Six strictly correlated electrons in a super-Gaussian dot

In the continuous plane, six electrons have a density ρ ∝ exp(−r³). Pairs at distance d repel with w = 1/d. V is the least mean repulsion of any plan, a joint distribution of the 6 positions with density ρ.

Bounds on V are rounded outwards (lower ones down, upper ones up), and percentages come from the printed numbers unless stated otherwise.

A first bound uses only ∫r²ρ ≈ 6·0.659 ≈ 3.95. As Σ_{i<j} d² = 6Σ|r_i|² − |Σr_i|², the mean d² of the 15 pairs is at most about (2/5)·3.95 = 1.58, and since w is falling and convex in d², V is at least 15 times w at that d²: V ≥ 11.9.

Upper bounds. The mean number N(r) within r is 1, 2, … at r = 0.393, 0.569, 0.722, 0.880, 1.08. Cut ρ into 2400 thin annuli of equal weight, deal them into 400 equally likely configurations, optimize each one's angles and rotate it at random. Placing electrons at N(r) = t, 1 + t, 2 + t, … for 0 < t < 1 gives V ≤ 14.4240, the zigzag t, 2 − t, 2 + t, 4 − t, 4 + t, … gives 14.3321, and annealing the deal gives 14.2832 (6 s).

Lower bounds. Suppose w ≥ g = u(r) + u(r′) + Σ_{l≤L} K_l(r, r′) cos lθ at all radii and mutual angles θ, where each kernel K_l is positive semidefinite. Summed over all pairs and self-pairs, its term is a sum of squared multipole moments, which average at least those of ρ (zero for l > 0). So V ≥ 5∫ρu + ½∬ρρK₀ − ½Σ∫ρK_l(r, r). A semidefinite program finds g in 18 radial splines, and interval arithmetic checks it everywhere, lowering it slightly where needed. Gaps to the best plan are relative to its repulsion:
L | unknowns | V ≥ | gap | time | g at r = r′ = 0.72
0 | 171 | 11.1406 | 22% | 5 s | 0.694
1 | 342 | 13.6108 | 4.7% | 5 s | 0.970 + 0.366 cos θ
2 | 513 | 14.1840 | 0.69% | 6 s | 1.112 + 0.554 cos θ + 0.137 cos 2θ
3 | 684 | 14.2665 | 0.12% | 6 s | 1.185 + 0.660 cos θ + 0.212 cos 2θ + 0.045 cos 3θ
4 | 855 | 14.2666 | 0.12% | 7 s | 1.185 + 0.661 cos θ + 0.213 cos 2θ + 0.045 cos 3θ
Terms of g under 0.0005 in size are left out.

So 14.2666 ≤ V ≤ 14.2832. What follows is uncertified. In the best plan, multipole fluctuations account for 13% of the unrounded gap (l = 0), 18% (l = 1), 8% (l = 2) and 2% (l = 3). The rest is any other l, w − g on the plan's pairs, and discretization.

The bound's derivative approximates the Kantorovich potential v = δV/δρ; a trap −v would balance the repulsion. The last three columns are averages over the best plan, for an electron at r and for the count within r:
r | N(r) | ρ | v − v(1.4) | r² × outward force | distance to nearest neighbour | count's variance
0.17 | 0.19 | 2.1 | 3.79 | 0.04 | 0.75 | 0.16
0.3 | 0.59 | 2.1 | 3.56 | 0.22 | 0.72 | 0.24
0.42 | 1.14 | 2.0 | 3.22 | 0.56 | 0.72 | 0.12
0.51 | 1.64 | 1.9 | 2.91 | 0.92 | 0.73 | 0.55
0.6 | 2.20 | 1.7 | 2.58 | 1.38 | 0.73 | 0.94
0.68 | 2.72 | 1.5 | 2.27 | 1.84 | 0.78 | 0.46
0.76 | 3.25 | 1.4 | 1.96 | 2.26 | 0.77 | 0.23
0.85 | 3.82 | 1.1 | 1.62 | 2.69 | 0.79 | 0.57
0.94 | 4.34 | 0.92 | 1.29 | 3.07 | 0.81 | 0.61
1 | 4.65 | 0.78 | 1.09 | 3.29 | 0.86 | 0.50
1.2 | 5.42 | 0.38 | 0.489 | 3.86 | 0.96 | 0.26
1.4 | 5.81 | 0.14 | 0 | 4.26 | 1.1 | 0.15

How closely the rounded series for g follow w at r = r′ = 0.72 (rounded and not yet lowered, they can slightly exceed it):
θ | w | L = 1 | L = 2 | L = 4
15° | 5.320 | 1.324 | 1.766 | 2.040
30° | 2.683 | 1.287 | 1.660 | 1.864
45° | 1.815 | 1.229 | 1.504 | 1.621
60° | 1.389 | 1.153 | 1.321 | 1.364
75° | 1.141 | 1.065 | 1.137 | 1.140
90° | 0.982 | 0.970 | 0.975 | 0.972
105° | 0.875 | 0.875 | 0.850 | 0.861
120° | 0.802 | 0.787 | 0.767 | 0.793
150° | 0.719 | 0.653 | 0.701 | 0.719
180° | 0.694 | 0.604 | 0.695 | 0.692

Each program's dual is a relaxed pair distribution. In any plan 6 + 2⟨Σ_{i<j} cos lθ⟩ is a mean square, but these distributions need to keep it nonnegative only for l ≤ L:
l | L = 1 | L = 2 | L = 4 | plan
1 | 0.3 | 0.3 | 0.3 | 0.4
2 | −17 | 0.9 | 1.2 | 0.9
3 | 19 | −13 | 0.5 | 0.3
4 | 20 | 24 | 4 | 3
5 | −8 | 3 | 14 | 9
6 | 1.8 | 11 | 8 | 12

Some of the plan's configurations, as radii and angles from the outermost, with their repulsion before rounding:
0.96 at 0°, 0.85 at 74°, 0.76 at 288°, 0.69 at 145°, 0.69 at 217°, 0.12 at 14°: repulsion 15.0
1.1 at 0°, 1.0 at 81°, 0.72 at 221°, 0.63 at 292°, 0.63 at 150°, 0.21 at 39°: repulsion 14.7
1.5 at 0°, 0.93 at 129°, 0.90 at 236°, 0.54 at 52°, 0.52 at 312°, 0.28 at 180°: repulsion 13.8
1.3 at 0°, 1.2 at 142°, 0.81 at 247°, 0.59 at 67°, 0.42 at 324°, 0.33 at 174°: repulsion 13.8
1.2 at 0°, 1.1 at 127°, 0.91 at 241°, 0.50 at 60°, 0.43 at 311°, 0.37 at 177°: repulsion 14.0